A Delsarte–Yudin test of 4 mutually unbiased real bases in dimension 64 as a ground state of 1/r⁶ on ℝP⁶³

N = 256 undirected axes in ℝ⁶⁴ act as classical particles. Two at an angle θ have the distance r = sin θ. The energy E sums 1/r⁶ over all 32640 pairs, and E₀ is its minimum. The candidate is 4 of the 33 mutually unbiased bases that are known to exist here.

Bounds are rounded outwards (lower ones down, upper ones up). Unlike other decimals, differences from a bound (also as percentages) use its printed value.

A vector is orthogonal to the 63 others of its basis, and has squared overlap 1/64 with the 192 in other bases.

With t = cos²θ, a pair has f(t) = 1/(1 − t)³. The zonal polynomials of ℝP⁶³ are P₁ = (64t − 1)/63, P₂ = (1496t² − 132t + 1)/1365, P₃ = (22848t³ − 4760t² + 204t − 1)/18291, … Decimals are calculated from unrounded values, and then rounded.
t | partners n | f | P₁ | P₂ | P₃
0 | 63 | 1 | −1/63 | 1/1365 | −1/18291
1/64 | 192 | 262144/250047 | 0 | −17/33280 | 217/3567616
So E/N = ½ Σ n f = 22028203/166698. The candidate's structure factors S_k = 1 + Σ n P_k are S₁ = 0, S₂ = 493/520, S₃ = 56203/55744, so it's a 1-design. Any configuration's S_k are sums of squares, and for h = Σ c_k P_k,
2E/N = 256c₀ − h(1) + Σ n (f − h) + Σ_(k≥1) c_k S_k.
A bound needs h ≤ f and c₁, c₂, … ≥ 0.

Interpolating f at its own 0, 1/64, 1/64 gives Newton coefficients 1, 774208/250047, 6.3238153, and h = 29209/27783 + 3.4998705 P₁ + 5.7700588 P₂. It proves E₀/N ≥ 129.409, and misses the candidate by (c₂S₂)/2 ≈ 2.74.

With S₁ = 0 the 255 partners have the mean t = 1/85, so Jensen's inequality suggests a tangent there. At t = 1/85, f = 614125/592704 and f′ = 3.1454285, so the tangent is h = 1.0482834 + 3.0962811 P₁. The slack f − h = (7225/16595712)(t − 1/85)²(14337 − 19210t + 7225t²)/(1 − t)³ is nonnegative on [0, 1). Hence E₀/N ≥ (256c₀ − h(1))/2 ≈ (256 × 1.0482834 − 614125/148176)/2, and
132.1079 ≤ E₀/N ≤ 132.1444.

These bounds differ by 0.0365, which is 1.9% of the 1.95 saved over random positions. Of the slack, 74.8% comes from t = 0 and 25.2% from t = 1/64.